Casimir bounds for Fe₈Cr₈ as a 16-site fragment of the simple cubic lattice

Sites 1, 4, 5, 8, 9, 12, 13, 16 are Fe³⁺ (s = 5/2); sites 2, 3, 6, 7, 10, 11, 14, 15 are Cr³⁺ (s = 3/2). H = Σ J Sᵢ·Sⱼ over 26 bonds (model values, cm⁻¹):
J = 50 on 1–9, 4–12, 5–13, 8–16
J = 30 on 2–5, 4–7, 10–13, 12–15
J = 20 on 2–3, 2–10, 3–6, 3–11, 6–7, 6–14, 7–15, 10–11, 11–14, 14–15
J = 12 on 1–2, 3–4, 5–6, 7–8, 9–10, 11–12, 13–14, 15–16
Bound E₀, the lowest of its 1.1×10¹¹ energies, by splitting H into solvable pieces.

Bounds, including those in the coupled state's steps, are rounded outwards (lower ones down, upper ones up). Gaps, the slack and its shares come from the printed numbers.

If H is a sum of pieces, E₀ is at least the sum of their lowest eigenvalues. S(A) sums the spins on the sites A, so S(A)² = Σ s(s+1) + 2Σ Sᵢ·Sⱼ. Two such spins of sizes a and b, coupled to c (written a ⊗ b → c), have S(A)·S(B) = [c(c+1) − a(a+1) − b(b+1)]/2. Images are under the 4 symmetries generated by (1 8)(2 7)(3 6)(4 5)(9 16)(10 15)(11 14)(12 13) and (1 9)(2 10)(3 11)(4 12)(5 13)(6 14)(7 15)(8 16).

Minimizing each bond, E₀ ≥ −8×12×(3/2)×(5/2 + 1) − 4×50×(5/2)×(5/2 + 1) − 10×20×(3/2)×(3/2 + 1) − 4×30×(3/2)×(5/2 + 1) = −3634. That would need S₂·S(1,3,5,10) = −2×5.25 − 2×3.75 = −18, below its minimum −13.5.

A star is a site with some of its neighbours. A linear program shares the couplings among stars:
  5 S₂·S(1,3,5,10) ≥ −5×(3/2)×(8 + 1) = −67.5; likewise S₇·S(4,6,8,15), S₁₀·S(2,9,11,13) and S₁₅·S(7,12,14,16)
  10 S₃·S(2,4,6,11) ≥ −10×(3/2)×(7 + 1) = −120; likewise S₆·S(3,5,7,14), S₁₁·S(3,10,12,14) and S₁₄·S(6,11,13,15)
  5 S₂·S(1,3,10) ≥ −5×(3/2)×(11/2 + 1) = −48.75; likewise S₇·S(6,8,15), S₁₀·S(2,9,11) and S₁₅·S(7,14,16)
  2 S₄·S(3,7,12) ≥ −2×(5/2)×(11/2 + 1) = −32.5; likewise S₅·S(2,6,13), S₁₂·S(4,11,15) and S₁₃·S(5,10,14)
  2 S₁·S(2,9) ≥ −2×(5/2)×(4 + 1) = −25; likewise S₈·S(7,16), S₉·S(1,10) and S₁₆·S(8,15)
  23 S₄·S(7,12) ≥ −23×(5/2)×(4 + 1) = −287.5; likewise S₅·S(2,13), S₁₂·S(4,15) and S₁₃·S(5,10)
  46 S₁·S₉ ≥ −46×(5/2)×(5/2 + 1) = −402.5; likewise S₈·S₁₆
Pairs in several pieces get their full J: 2×5 + 2 = 12 on 1–2; 46 + 2×2 = 50 on 1–9; 10 + 2×5 = 20 on 2–3; 23 + 5 + 2 = 30 on 2–5; 4×5 = 20 on 2–10; 10 + 2 = 12 on 3–4; 2×10 = 20 on 3–6, 3–11; 2×23 + 2×2 = 50 on 4–12 (and pairs equivalent by symmetry). So E₀ ≥ −4×67.5 − 4×120 − 4×48.75 − 4×32.5 − 4×25 − 4×287.5 − 2×402.5 = −3130. Bicliques such as S(1,10)·S(2,9) gain nothing.

Any state's mean energy bounds E₀ from above. A collinear state with 2, 4, 6, 8, 9, 11, 13, 15 down satisfies every bond and gives −4×312.5 − 4×112.5 − 18×45 = −2510. In a coupled state Sᵢ acts as gᵢS(A) (projection theorem), with g = 1 at first. Joining A to B adds the energy K times the product S(A)·S(B), where K = Σ J gᵢgⱼ over the bonds between them:
  Align S(4,11,15) to 11/2: g = 3/11 for s = 3/2 and 5/11 for s = 5/2.
  Align S(5,10,14) to 11/2: g = 3/11 for s = 3/2 and 5/11 for s = 5/2.
  S(4,11,15) with S₁₂, 11/2 ⊗ 5/2 → 3: product (12 − 35.75 − 8.75)/2 = −16.25, K = 50×(5/11) + 12×(3/11) + 30×(3/11) = 376/11, energy −6110/11; g scales by (35.75 − 16.25)/12 = 13/8 and −5/8.
  S(4,11,12,15) with S₆, 3 ⊗ 3/2 → 9/2: product (24.75 − 12 − 3.75)/2 = 4.5, K = 0, energy 0; g scales by (12 + 4.5)/24.75 = 2/3 and 1/3.
  S(4,6,11,12,15) with S₇, 9/2 ⊗ 3/2 → 3: product (12 − 24.75 − 3.75)/2 = −8.25, K = 30×(65/132) + 20×(1/3) + 20×(13/44) = 1805/66, energy −225.625; g scales by (24.75 − 8.25)/12 = 11/8 and −3/8.
  S₁ with S₉, 5/2 ⊗ 5/2 → 0: product (0 − 8.75 − 8.75)/2 = −8.75, K = 50, energy −437.5.
  S₈ with S₁₆, 5/2 ⊗ 5/2 → 0: product (0 − 8.75 − 8.75)/2 = −8.75, K = 50, energy −437.5.
  S₂ with S(4,6,7,11,12,15), 3/2 ⊗ 3 → 9/2: product (24.75 − 3.75 − 12)/2 = 4.5, K = 0, energy 0; g scales by (3.75 + 4.5)/24.75 = 1/3 and 2/3.
  S(5,10,14) with S₁₃, 11/2 ⊗ 5/2 → 3: product (12 − 35.75 − 8.75)/2 = −16.25, K = 50×(5/11) + 30×(3/11) + 12×(3/11) = 376/11, energy −6110/11; g scales by (35.75 − 16.25)/12 = 13/8 and −5/8.
  S₃ with S(5,10,13,14), 3/2 ⊗ 3 → 9/2: product (24.75 − 3.75 − 12)/2 = 4.5, K = 0, energy 0; g scales by (3.75 + 4.5)/24.75 = 1/3 and 2/3.
  S(2,4,6,7,11,12,15) with S(3,5,10,13,14), 9/2 ⊗ 9/2 → 0: product (0 − 24.75 − 24.75)/2 = −24.75, K > 23.176, energy < −573.6.
So E₀ ≤ −2×6110/11 − 225.625 − 2×437.5 − 573.6 < −2785.1, with S = 0.

method | certified E₀ | relative gap to −2954.3
26 bonds | ≥ −3634.0 | 23%
+ 108 stars | ≥ −3130.0 | 5.9%
+ 13 bicliques | ≥ −3130.0 | 5.9%
+ mixtures of S(A)², S(B)², S(A)·S(B) on pairs, ≤ 6 connected sites, stars or bicliques (0.5 s) | ≥ −3130.0 | 5.9%
SDP, ⟨O†O⟩ ≥ 0 for O linear in the spins (36 moments, <0.1 s) | ≥ −3737.3 | 27%
SDP, O quadratic (1920 moments, 5 s) | ≥ −2964.2 | 0.34%
collinear | ≤ −2510.0 | 15%
coupled | ≤ −2785.1 | 5.7%
matrix-product state (80 multiplets kept, S = 0, 2 s) | ≤ −2954.3 | 0

Uncertified ⟨Sᵢ·Sⱼ⟩, averaged over images, in the matrix-product state (coupled state in brackets): −3.20 (0.00) on 1–2, −8.38 (−8.75) on 1–9, −2.42 (−2.37) on 2–3, −4.25 (−4.25) on 2–5, −2.52 (−2.44) on 2–10, −3.62 (−4.08) on 3–4, −2.62 (−2.25) on 3–6, −2.63 (−2.23) on 3–11, −7.76 (−7.39) on 4–12. The last split's slack, −2954.3 + 3130 = 175.7, divides among its pieces by how far their means in that state (from unrounded correlations) exceed their minima:
piece | mean | minimum | share with images
23 S₄·S(7,12) | −276 | −287.5 | 26%
46 S₁·S₉ | −385.3 | −402.5 | 20%
5 S₂·S(1,3,10) | −40.7 | −48.75 | 18%
10 S₃·S(2,4,6,11) | −112.8 | −120 | 16%
5 S₂·S(1,3,5,10) | −62.0 | −67.5 | 13%
2 S₁·S(2,9) | −23.2 | −25 | 4%
2 S₄·S(3,7,12) | −31.2 | −32.5 | 3%